A correlation in the repulsive lattice gas on the triangular lattice

The infinite triangular lattice has a site at each integer (x,y). Bonds join sites that differ by (1,0), (0,1) or (1,−1). Each site holds n = 0 or 1 particles. The Boltzmann weight has a factor (2/3)^(nᵢnⱼ) for each bond and 6^nᵢ for each site. Bound ⟨nᵢnⱼ⟩ on sites (0,0) and (1,−1), averaged over the lattice's symmetries, in any periodic Gibbs state.

Bounds are rounded outwards (lower ones down, upper ones up), and the gaps between them come from the printed numbers.

Averaging over lattice symmetries keeps a state Gibbs. In a Gibbs state any finite set of free sites has Boltzmann probabilities given its boundary (the Dobrushin–Lanford–Ruelle equations), but the boundary's distribution is unknown. So any quantity's average lies between its least and greatest conditional mean, and terms that average to zero by symmetry may be added to it first. The tables give these conditional means, with one boundary state for each distinct row of means, and in each ⟨X⟩ is the wanted average.

Let site 0 = (0,0) be free, with the boundary 1 = (1,0), 2 = (−1,0), 3 = (0,1), 4 = (0,−1), 5 = (1,−1), 6 = (−1,1). Take X = (n₀n₁ + n₀n₂ + n₀n₃ + n₀n₄ + n₀n₅ + n₀n₆)/6, Y = n₀, V = (n₁ + n₂ + n₃ + n₄ + n₅ + n₆)/6 and W = (n₁n₃ + n₁n₅ + n₂n₄ + n₂n₆ + n₃n₆ + n₄n₅)/6. By symmetry ⟨Y⟩ = ⟨V⟩ and ⟨X⟩ = ⟨W⟩.
boundary | odds 0:1 | X | Y | V | W | X + (44/131)(Y − V) − (28/113)(X − W) | X + (2/13)(Y − V)
000000 | 1:6 | 0 | 6/7 | 0 | 0 | 0.288 | 0.132
000001 | 1:4 | 2/15 | 4/5 | 1/6 | 0 | 0.313 | 0.231
000011 | 3:8 | 8/33 | 8/11 | 1/3 | 0 | 0.315 | 0.303
000110 | 3:8 | 8/33 | 8/11 | 1/3 | 1/6 | 0.356 | 0.303
000111 | 9:16 | 8/25 | 16/25 | 1/2 | 1/6 | 0.329 | 0.342
001111 | 27:32 | 64/177 | 32/59 | 2/3 | 1/3 | 0.313 | 788/2301
010101 | 9:16 | 8/25 | 16/25 | 1/2 | 1/3 | 0.370 | 0.342
010111 | 27:32 | 64/177 | 32/59 | 2/3 | 1/2 | 0.354 | 788/2301
011010 | 9:16 | 8/25 | 16/25 | 1/2 | 0 | 0.288 | 0.342
011111 | 81:64 | 32/87 | 64/145 | 5/6 | 2/3 | 0.310 | 0.308
111111 | 243:128 | 128/371 | 128/371 | 1 | 1 | 0.2873 | 0.244
X + (44/131)(Y − V) − (28/113)(X − W) is least at 111111, so ⟨X⟩ ≥ 0.2873. X + (2/13)(Y − V) is greatest at 001111 and 010111, so ⟨X⟩ ≤ 788/2301.

Let sites 0 = (0,0) and 1 = (0,1) be free, with the boundary 2 = (1,0), 3 = (−1,0), 4 = (0,−1), 5 = (1,−1), 6 = (−1,1), 7 = (1,1), 8 = (0,2), 9 = (−1,2). Take X = n₀n₁, Y = (n₀ + n₁)/2, V = (n₂ + n₃ + n₄ + n₅ + n₆ + n₇ + n₈ + n₉)/8 and W = (n₀n₂ + n₀n₆ + n₁n₂ + n₁n₆)/4. By symmetry ⟨Y⟩ = ⟨V⟩ and ⟨X⟩ = ⟨W⟩.
boundary | odds 00:01:10:11 | X | Y | V | W | X − (3/13)(Y − V) − (2/13)(X − W) | X − (5/17)(Y − V) − (2/19)(X − W)
00000000 | 1:6:6:24 | 24/37 | 30/37 | 0 | 0 | 0.362 | 0.342
00000001 | 1:4:6:16 | 16/27 | 7/9 | 1/8 | 0 | 0.351 | 0.338
00000011 | 3:8:18:32 | 32/61 | 45/61 | 1/4 | 0 | 0.331 | 0.326
00000111 | 9:16:54:64 | 64/143 | 9/13 | 3/8 | 0 | 413/1352 | 0.307
00001000 | 3:12:12:32 | 32/59 | 44/59 | 1/8 | 22/59 | 0.373 | 0.342
00001001 | 9:24:36:64 | 64/133 | 94/133 | 1/4 | 47/133 | 0.356 | 0.333
00001011 | 27:48:108:128 | 128/311 | 206/311 | 3/8 | 103/311 | 0.333 | 0.319
00001111 | 81:96:324:256 | 256/757 | 466/757 | 1/2 | 233/757 | 0.307 | 0.301
00010001 | 3:12:12:32 | 32/59 | 44/59 | 1/4 | 0 | 0.345 | 0.339
00010011 | 9:24:36:64 | 64/133 | 94/133 | 3/8 | 0 | 0.331 | 0.333
00010111 | 27:48:108:128 | 128/311 | 206/311 | 1/2 | 0 | 0.311 | 0.320
00011001 | 27:72:72:128 | 128/299 | 200/299 | 3/8 | 100/299 | 0.346 | 0.332
00011011 | 81:144:216:256 | 256/697 | 436/697 | 1/2 | 218/697 | 0.330 | 0.325
00011111 | 243:288:648:512 | 0.303 | 0.580 | 5/8 | 0.290 | 0.311 | 0.315
00110011 | 27:72:72:128 | 128/299 | 200/299 | 1/2 | 0 | 0.323 | 0.333
00110111 | 81:144:216:256 | 256/697 | 436/697 | 5/8 | 0 | 0.311 | 0.328
00111011 | 243:432:432:512 | 0.316 | 0.583 | 5/8 | 0.292 | 0.322 | 0.326
00111111 | 729:864:1296:1024 | 0.262 | 0.538 | 3/4 | 0.269 | 0.312 | 0.325
01110111 | 243:432:432:512 | 0.316 | 0.583 | 3/4 | 0 | 0.306 | 0.332
01111111 | 2187:2592:2592:2048 | 0.2174 | 0.4926 | 7/8 | 0.2463 | 0.310 | 0.333
10001000 | 27:72:72:128 | 128/299 | 200/299 | 1/4 | 200/299 | 0.368 | 0.330
10001001 | 81:144:216:256 | 256/697 | 436/697 | 3/8 | 436/697 | 0.349 | 0.321
10001011 | 243:288:648:512 | 0.303 | 0.580 | 1/2 | 0.580 | 0.327 | 0.309
10001111 | 729:576:1944:1024 | 0.2396 | 0.5345 | 5/8 | 0.5345 | 0.306 | 0.297
10011001 | 243:432:432:512 | 0.316 | 0.583 | 1/2 | 0.583 | 0.338 | 0.320
10011011 | 729:864:1296:1024 | 0.2617 | 0.5377 | 5/8 | 0.5377 | 0.324 | 0.316
10011111 | 2187:1728:3888:2048 | 0.208 | 0.493 | 3/4 | 0.493 | 0.311 | 0.314
10111011 | 2187:2592:2592:2048 | 0.217 | 0.493 | 3/4 | 0.493 | 0.319 | 0.322
10111111 | 6561:5184:7776:4096 | 0.173 | 0.448 | 7/8 | 0.448 | 0.314 | 0.328
11111111 | 19683:15552:15552:8192 | 0.139 | 0.403 | 1 | 0.403 | 0.317 | 0.3424
X − (3/13)(Y − V) − (2/13)(X − W) is least at 00000111, so ⟨X⟩ ≥ 413/1352. X − (5/17)(Y − V) − (2/19)(X − W) is greatest at 11111111, so ⟨X⟩ ≤ 0.3424.

Using every such identity gives a linear program for the boundary states' probabilities. Each row below adds one set of free sites, which replaces any that it contains. Gaps are relative to |⟨nᵢnⱼ⟩|, which is 0.324 at the last row's midpoint.
region added | unknowns | ⟨nᵢnⱼ⟩ ≥ | ⟨nᵢnⱼ⟩ ≤ | gap | time
each single site | 13 | 0.287 | 0.343 | 17% | 0.02 s
(0,0), (0,1) | 84 | 0.3198 | 0.3287 | 2.7% | 0.04 s
(0,0), (1,0), (0,1) | 104 | 0.3207 | 0.3287 | 2.5% | 0.06 s
(0,0), (0,1), (0,2) | 392 | 0.3228 | 0.3245 | 0.52% | 0.8 s
(1,−1), (0,0), (1,0), (0,1) | 576 | 0.3228 | 0.3244 | 0.49% | 2 s
(0,0), (1,0), (0,1), (1,1), (0,2) | 1,056 | 0.3228 | 0.3244 | 0.49% | 8 s
(0,0), (1,0), (2,0), (0,1), (1,1), (0,2) | 720 | 0.3228 | 0.3243 | 0.46% | 4 s
(1,−1), (2,−1), (0,0), (1,0), (2,0), (0,1), (1,1) | 1,134 | 0.3228 | 0.3242 | 0.43% | 16 s

In row 3, the range is [0.1819, 0.5678] from one region and its own symmetries alone, [0.3128, 0.3435] with identities between single sites and [0.3200, 0.3288] with those between pairs. The largest shifts, in total variation, that each neighbour alone can cause in a site's distribution sum to as much as 6×864/8555 ≈ 0.606, so Dobrushin's criterion proves the Gibbs state unique. With the weight (2/3)^(nᵢnⱼ) changed to w^(nᵢnⱼ), row 3 gives [0.0928, 0.1112] at w = 1/3, [0.1810, 0.1955] at w = 1/2, [0.4794, 0.4815] at w = 4/5 and [0.5795, 0.5800] at w = 7/8.